The scattering length of the finite-range potential (1 − r²)/r in the s wave, bounded by its Born series

In the continuum in three dimensions, H = −∇² + g v(r) (ħ = 1, mass ½), with v(r) = (1 − r²)/r for r < 1 and v = 0 beyond. At zero energy and ℓ = 0 the radial function R approaches 1 − a/r. How tightly do N Born terms confine a at g = 60 and g = −2, and what changes with ℓ = 1?

Bounds are rounded outwards (lower ones down, upper ones up), as is the limit on the eigenvalues x, but coefficients in formulas go to the nearest. Percentages, except shares of μ, come from the printed numbers.

Expand R = Σ(−g)ⁿfₙ from the free solution f₀ = 1. Later orders are bounded and solve −fₙ₊₁″ − 2fₙ₊₁′/r = v fₙ with fₙ₊₁′(1) = −fₙ₊₁(1). Then a = m₀g − m₁g² + m₂g³ − …, with mₙ = fₙ₊₁(1).

v f₀ = 1/r − r
f₁ = 2/3 − r/2 + r³/12
m₀ = 1/4 = 0.25
v f₁ = 2/(3r) − 1/2 − 2r/3 + 7r²/12 − r⁴/12
f₂ = 47/144 − r/3 + r²/12 + r³/18 − 7r⁴/240 + r⁶/504
m₁ = 11/105 ≈ 0.1047619
v f₂ = 47/(144r) − 1/3 − 35r/144 + 7r²/18 − 9r³/80 − r⁴/18 + 157r⁵/5040 − r⁷/504
f₃ = 117797/793800 − 47r/288 + r²/18 + 35r³/1728 − 7r⁴/360 + 3r⁵/800 + r⁶/756 − 157r⁷/282240 + r⁹/45360
m₂ = 1859/40320 ≈ 0.04610615
v f₃ = 117797/(793800r) − 47/288 − 73697r/793800 + 317r²/1728 − 3r³/40 − 713r⁴/43200 + 157r⁵/7560 − 6077r⁶/1411200 − r⁷/756 + 1469r⁸/2540160 − r¹⁰/45360
f₄ = 4041973/60963840 − 117797r/1587600 + 47r²/1728 + 73697r³/9525600 − 317r⁴/34560 + r⁵/400 + 713r⁶/1814400 − 157r⁷/423360 + 6077r⁸/101606400 + r⁹/68040 − 1469r¹⁰/279417600 + r¹²/7076160
m₃ = 265399/12972960 ≈ 0.02045786
m₄ ≈ 0.009091542, m₅ ≈ 0.004041569, m₆ ≈ 0.001796759

These are moments of a positive measure μ on the eigenvalues x of the Birman–Schwinger kernel K = √v (−∇²)⁻¹ √v, and a = ∫ g dμ/(1 + gx). Here Tr K = 2/3 ≈ 0.66667 and Tr K² = 5/24 ≈ 0.20833, which exceeds each x², so 0 < x < 1/2.1. For g > −2.1, Jensen's inequality for dμ shows that (g/4)/(1 + 44g/105) is below a for repulsion and above it for attraction. For x dμ it gives a ≤ g/4 − (11g²/105)/(1 + 169g/384). For (1 − 2.1x)dμ, whose mean is (m₁ − 2.1m₂)/(m₀ − 2.1m₁) = 1067/4032, it gives a ≥ (288g/4265)/(1 + 1067g/4032) + (3113g/17060)/(1 + 10g/21). With m₀m₂ − m₁² = 3113/5644800, m₀m₃ − m₁m₂ = 64543/227026800 and m₁m₃ − m₂² = 157847/9057484800, the two-point Gauss rule sharpens the first formula to (g/4 + 0.0241169g²)/(1 + 0.515515g + 0.0316008g²). Decimals are shown rounded, while these formulas, the Born sums and the bounds use unrounded ones. The tables use such rules for N moments, fixing nodes at the ends of the range as needed (Radau, Lobatto), and gaps are relative to a as found by direct integration.

At g = 60 the series diverges, its radius being below m₀/m₁ ≈ 2.386:
N | Born sum | lower | upper | gap
1 | 15.00 | 0.507 | 15.0 | 1980%
2 | −362.1 | 0.573 | 2.25 | 229%
3 | 9597 | 0.610 | 1.239 | 86%
4 | −255500 | 0.698 | 1.132 | 59%
5 | 6814000 | 0.701 | 0.769 | 9.3%
6 | −1.817×10⁸ | 0.7264 | 0.766 | 5.4%
7 | 4.848×10⁹ | 0.7267 | 0.7336 | 0.94%
Direct integration (uncertified) gives 0.7309, so the upper bound has 92% of the slack at N = 4. The hard sphere's a ≤ 1 beats the upper bound up to N = 4.

At g = −2 the sector has no bound state, since 2 < 2.1:
N | Born sum | lower | upper | gap
1 | −0.5000 | −10.50 | −0.50 | 236%
2 | −0.9190 | −9.30 | −3.08 | 147%
3 | −1.288 | −7.96 | −3.99 | 94%
4 | −1.615 | −6.25 | −4.2311 | 48%
5 | −1.906 | −4.39 | −4.23909 | 3.6%
6 | −2.165 | −4.2493 | −4.2396122 | 0.23%
7 | −2.395 | −4.23981 | −4.23962183 | 0.0044%
Direct integration (uncertified) gives −4.23962215, so the four-term sum misses by 62% and the Gauss rule by 0.20%.

With ℓ = 1, R approaches r − a/r², R/r = Σ(−g)ⁿfₙ, f₀ = 1 and −fₙ₊₁″ − 4fₙ₊₁′/r = v fₙ with fₙ₊₁′(1) = −3fₙ₊₁(1):
v f₀ = 1/r − r
f₁ = 2/9 − r/4 + r³/18
m₀ = 1/36 ≈ 0.02777778
v f₁ = 2/(9r) − 1/4 − 2r/9 + 11r²/36 − r⁴/18
f₂ = 13/432 − r/18 + r²/40 + r³/81 − 11r⁴/1008 + r⁶/972
m₁ = 17/8505 ≈ 0.001998824
v f₂ = 13/(432r) − 1/18 − 11r/2160 + 11r²/162 − 181r³/5040 − r⁴/81 + 325r⁵/27216 − r⁷/972
f₃ = 213127/64297800 − 13r/1728 + r²/180 + 11r³/38880 − 11r⁴/4536 + 181r⁵/201600 + r⁶/4374 − 65r⁷/381024 + r⁹/104976
m₂ = 1669/9797760 ≈ 0.0001703451
m₃ = 9631/630485856
Now Tr K = 2/9 ≈ 0.22222 and Tr K² = 7/648 ≈ 0.010802, so 0 < x < 1/9.6. For g > −9.6, 0.0144669g/(1 + 371g/8766) + (54554g/4098465)/(1 + 5g/48) ≤ a ≤ g/36 − (17g²/8505)/(1 + 1669g/19584). At g = 60 that is 0.355 ≤ a ≤ 0.490, around the integrated 0.396, a gap of 34% instead of 86%. The Gauss rule (g/36 + 0.00116287g²)/(1 + 0.113821g + 0.00205787g²) gives a ≥ 0.384. Numerically, the largest x is 1/10.83 instead of 1/2.249, and its share of μ 68% instead of 93%.